Ground-state bootstrap of a Kerr oscillator with two- and four-photon driving

A bosonic mode a has, with no cut-off on the number of quanta,
  H = 0.25a†³a³ − a†²a² − 0.5(a†² + a²) − 0.1(a†⁴ + a⁴).
Bound its lowest eigenvalue E₀ on both sides.

Bounds, including derived ones, are rounded outwards (lower ones down, upper ones up). Widths and growth factors come from the printed numbers, and keep two significant digits.

Means are taken in a ground state, averaged over a → −a and complex conjugation, so they are real. The equation of motion is
  [a, H] = 0.75a†²a³ − 0.4a†³ − 2a†a² − a†
For y(m, n) = ⟨a†ᵐaⁿ⟩, stationarity is the recursion
  0.75(m − n) y(m + 2, n + 2) + 0.4n y(m + 3, n − 1) + 0.25(m − n)(3m + 3n − 11) y(m + 1, n + 1) − 0.4m y(m − 1, n + 3) + 0.6n(n − 1) y(m + 2, n − 2) + n y(m + 1, n − 1) + 0.25(m − n)(m² + mn + n² − 7m − 7n + 6) y(m, n) − m y(m − 1, n + 1) − 0.6m(m − 1) y(m − 2, n + 2) + 0.4n(n − 2)(n − 1) y(m + 1, n − 3) + 0.5n(n − 1) y(m, n − 2) − 0.5m(m − 1) y(m − 2, n) − 0.4m(m − 2)(m − 1) y(m − 3, n + 1) + 0.1n(n − 3)(n − 2)(n − 1) y(m, n − 4) − 0.1m(m − 3)(m − 2)(m − 1) y(m − 4, n) = 0
Some of its first cases, as ⟨[O, H]⟩ = 0, are
  O = a²: 1.5⟨a†²a⁴⟩ − 3.3⟨a†a³⟩ − 3.2⟨a²⟩ − 2⟨a†a⟩ − 1 = 0
  O = a†a³: 1.5⟨a†³a⁵⟩ + 0.4⟨a⁶⟩ − 0.7⟨a†²a⁴⟩ + ⟨a⁴⟩ − 8.1⟨a†a³⟩ − 3⟨a†²a²⟩ − 2.4⟨a²⟩ − 3⟨a†a⟩ = 0
  O = a⁴: 3⟨a†²a⁶⟩ + ⟨a†a⁵⟩ − 1.6⟨a†³a³⟩ − 6⟨a⁴⟩ − 4⟨a†a³⟩ − 7.2⟨a†²a²⟩ − 6⟨a²⟩ − 9.6⟨a†a⟩ − 2.4 = 0
  O = a†a⁵: 3⟨a†³a⁷⟩ + 0.4⟨a⁸⟩ + 7⟨a†²a⁶⟩ − 2⟨a†⁴a⁴⟩ + ⟨a⁶⟩ − 5⟨a†a⁵⟩ − 5⟨a†²a⁴⟩ − 12⟨a†³a³⟩ − 10⟨a†a³⟩ − 24⟨a†²a²⟩ − 12⟨a†a⟩ = 0
No operator lowers the ground energy, so ⟨O†[H, O]⟩ ≥ 0:
  O = a: −0.75⟨a†³a³⟩ + 0.4⟨a⁴⟩ + 2⟨a†²a²⟩ + ⟨a²⟩ ≥ 0
  O = a†: 0.75⟨a†³a³⟩ − 0.4⟨a⁴⟩ + 0.25⟨a†²a²⟩ − ⟨a²⟩ − 4⟨a†a⟩ ≥ 0
  O = a†a: 1.6⟨a⁴⟩ + 2⟨a²⟩ ≥ 0
  O = a²: −1.5⟨a†⁴a⁴⟩ + 0.8⟨a†a⁵⟩ + 2.5⟨a†³a³⟩ + 1.2⟨a⁴⟩ + 2⟨a†a³⟩ + 2⟨a†²a²⟩ + ⟨a²⟩ ≥ 0
  O = a†²: 1.5⟨a†⁴a⁴⟩ − 0.8⟨a†a⁵⟩ + 9.5⟨a†³a³⟩ − 2.8⟨a⁴⟩ − 2⟨a†a³⟩ + ⟨a†²a²⟩ − 5⟨a²⟩ − 23⟨a†a⟩ − 4 ≥ 0

For a short certificate, H equals −9.6 + Σ v†Gv, where the positive pivots of G's Gaussian elimination show that it is a sum of squares:
  v = (a², a†a, 1), G = [0.019, 0.07596, −0.3979; 0.07596, 0.3077, −1.6086; −0.3979, −1.6086, 8.478], pivots ≈ 0.019, 0.0040, 0.066
    v†Gv = 0.07596(a†³a + a†a³) + 0.3267a†²a² − 0.3979(a†² + a²) − 2.9095a†a + 8.478
  v = (a³, a†a², a†²a, a, a†), G = [0.02955, 0.05598, 0, −0.2117, −0.1; 0.05598, 0.1725, −0.05598, −0.6519, 0.0357; 0, −0.05598, 0.04795, 0.212, −0.1936; −0.2117, −0.6519, 0.212, 2.466, −0.1378; −0.1, 0.0357, −0.1936, −0.1378, 1.122], pivots ≈ 0.030, 0.066, 7.9×10⁻⁴, 0.0018, 7.2×10⁻⁴
    v†Gv = 0.25a†³a³ − 0.1(a†⁴ + a⁴) − 0.07596(a†³a + a†a³) − 1.3267a†²a² − 0.1021(a†² + a²) + 2.9095a†a + 1.122
So E₀ ≥ −9.6.

By themselves, squares O†O with O above degree 3 add nothing, since their leading terms can't cancel. They count in the rows that impose both ⟨O†O⟩ ≥ 0 and ⟨O†[H, O]⟩ ≥ 0. The table has the least and greatest ⟨H⟩ that the constraints allow, for all O up to a degree, from exactly checked semidefinite duals. The width between them is relative to 1.34, the best upper bound's gain over the best coherent state, whose energy is about −7.489.

constraints | free moments | lower | upper | width | seconds
squares only | 9 | −9.22 | none | — | 0.02
both, degree 3 | 12 | −9.18 | 0.11 | 6.9 | 0.07
both, degree 4 | 15 | −8.903 | −0.46 | 6.3 | 0.09
both, degree 5 | 18 | −8.869 | −6.84 | 1.5 | 0.1
both, degree 6 | 21 | −8.8360 | −8.56 | 0.21 | 0.2
both, degree 7 | 24 | −8.83086803 | −8.799 | 0.024 | 0.6
both, degree 8 | 27 | −8.83086803 | −8.8308652 | 2.1×10⁻⁶ | 0.9

A trial state with 70 oscillator states gives E₀ ≤ −8.83086802. With constraints left out at degree 8, and a looser tolerance that alone can cost up to 2×10⁻⁸, each bound's distance from the opposite end of the best interval, [−8.83086803, −8.83086802], grows by the factor in brackets:

restriction | lower | upper
O above degree 3 only annihilates | −8.883 (×5.2×10⁶) | −1.69 (×2.5×10⁶)
O above degree 3 has at most one creation operator | −8.871 (×4.0×10⁶) | −6.74 (×7.4×10⁵)
⟨O†[H, O]⟩ ≥ 0 only to degree 7, stationarity kept | −8.83086804 (×2.0) | −8.812 (×6700)
⟨O†O⟩ only to degree 7 | −8.83086804 (×2.0) | −8.805 (×9100)

With ⟨H⟩ at most the trial state's energy, the constraints bound other means, beside uncertified values.

mean of | certified at degree 8 | an optimum with squares only
a†a | [4.19714, 4.19715] | 4.37
a†²a² | [14.99274, 14.99275] | 16.06
a†² + a² | [6.78805, 6.78806] | 5.72

The best coherent state, rounded to a = 1.9, gives E₀ ≤ −7.487. On the Fock states |0⟩, |2⟩, |4⟩, |6⟩, |8⟩,
  H = [0, −0.5√2, −0.2√6, 0, 0; −0.5√2, −2, −√3, −0.6√10, 0; −0.2√6, −√3, −6, −0.5√30, −0.4√105; 0, −0.6√10, −0.5√30, 0, −√14; 0, 0, −0.4√105, −√14, 28],
and the vector (0.09, 0.4, 1, 0.47, 0.16) gives E₀ ≤ −8.68. The ratio ⟨a†²a²⟩/⟨a†a⟩² is in [0.8510, 0.8511], so the number distribution is narrower than Poisson's.